The ground-state spin of spins 1 on a triakis tetrahedron

All 8 sites have spin s = 1. H = Σ J Sᵢ·Sⱼ over 18 bonds:
J = 4 on 1–2, 2–6, 2–7, 3–4, 4–6, 4–7, 5–7, 6–8
J = 2 on 1–4, 2–3, 5–6, 7–8
J = 1 on 1–7, 2–4, 2–8, 3–6, 4–5, 6–7
Without diagonalizing, which total spin from 0 to 8 has the least energy E(S)? M is the total Sᶻ.

Bounds are rounded outwards (lower ones down, upper ones up). Differences and the percentage come from the printed bounds.

Lieb–Mattis fails on the loop 1–2–4–1, with its 3 antiferromagnetic bonds. A best collinear state turns 2, 4, 5, 8 down and frustrates 1–7, 2–4, 2–8, 3–6, 4–5, 6–7, for an energy −46 + 2×6 = −34 and |M| = 0.

S(A) sums the spins on the sites A, and a ⊗ b → c gives the sizes of two spins and of their sum. In a coupled state Sᵢ acts as gᵢS(A) (projection theorem), with g = 1 at first. Joining A to B adds the energy K times the product S(A)·S(B), where K = Σ J gᵢgⱼ over the bonds between them:
  Align S(1,3,6,7) to 4: g = 1/4, inner bonds 3×1×1 = 3.
  Align S(2,4,5,8) to 4: g = 1/4, inner bonds 3×1×1 = 3.
  S(1,3,6,7) with S(2,4,5,8), 4 ⊗ 4 → 0: product (0 − 20 − 20)/2 = −20, K = 8×4×(1/4)×(1/4) + 4×2×(1/4)×(1/4) = 2.5, energy −50.
So min E ≤ 2×3 − 50 = −44, with S = 0. A matrix-product state certifies E(0) ≤ −45.056. Any sector with a lower bound above that is out.

Split H − 6M into solvable pieces, whose minima add up to a lower bound. M′ is a piece's own M:
  S₁·S₂ − M′ is least at 1 ⊗ 1 → 0: −2 − 1×0 = −2; likewise S₃·S₄, S₅·S₇ and S₆·S₈
  −S₂·S₄ is least at 1 ⊗ 1 → 2: −1; likewise S₆·S₇
  S₂·S(1,3) − 2M′ is least at 1 ⊗ 2 → 1: −3 − 2×1 = −5; likewise S₄·S(1,3), S₆·S(5,8) and S₇·S(5,8)
  S₂·S(1,6,7) is least at 1 ⊗ 3 → 2: −4; likewise S₄·S(3,6,7), S₆·S(2,4,8) and S₇·S(2,4,5)
  0.5 S(1,2,4,7)² − M′ is least at spin 0: 0.5×0 − 1×0 = 0; likewise S(2,3,4,6)², S(2,6,7,8)² and S(4,5,6,7)²
Bonds in several pieces get their full J: 4×1 = 4 on 1–2, 2–6; 2×1 = 2 on 1–4; 2×1 − 1 = 1 on 2–4 (and bonds equivalent by symmetry). The pieces' fields total 2×2 + 2×1 = 6 on 1, 3, 5, 8; 2 + 4×1 = 6 on 2, 4, 6, 7. Subtract the squares' s(s+1) terms, 16. The sum is −4×2 − 2×1 − 4×5 − 4×4 − 16 = −62, so at M = S, E(S) ≥ −62 + 6S. That reaches −45.056 at S ≈ 2.82, and excludes S ≥ 3.

A moment bound minimizes ⟨H⟩ requiring only ⟨O†O⟩ ≥ 0 for spin polynomials O of a given degree (at degree 3, scalars and vectors on connected sites), and that S² acts as S(S+1) in the moments used. Optimality adds two facts about a sector's lowest state: ⟨[H, Sᵢ·Sⱼ×Sₖ]⟩ = 0, and ⟨[O, [H, O]]⟩ ≥ 0 for O = Σ c Sᵢ·Sⱼ. Certified bounds on E(S) (costs are for S = 0), with a dash where one wasn't run:
S | multiplets | degree 1 (8 moments, <0.1 s) ≥ | degree 2 (116, <0.1 s) ≥ | + optimality (116, 0.2 s) ≥ | + degree 3 (822, 7 s) ≥ | trial ≤
0 | 91 | −68.001 | −45.152 | −45.135 | −45.064 | −45.056
1 | 232 | −66.799 | −44.260 | −44.172 | −43.972 | −43.964
2 | 280 | −64.174 | −41.792 | – | – | –
3 | 238 | −59.665 | −36.882 | – | – | –
At S = 0 the degree 3 minimization didn't converge, so that bound holds but may be needlessly low.
The spins not listed are already excluded.

Degree 1 removes none; degree 2 removes S = 1 and 2. E(0) is enclosed to 0.008 (0.018% of 45.056). So the ground state has S = 0, as the collinear state suggests. The lowest level of another spin lies between −43.972 + 45.056 = 1.084 and −43.964 + 45.064 = 1.1 higher. In H − hM, no higher spin crosses before h = 1.084.

Uncertified, symmetrized ⟨Sᵢ·Sⱼ⟩ at S = 0 in the last relaxation (trial state in brackets), for one bond of each symmetry class: −1.49 (−1.49) on 1–2, −1.12 (−1.12) on 1–4, 0.95 (0.95) on 1–7, 0.95 (0.95) on 2–4, −1.12 (−1.12) on 2–6.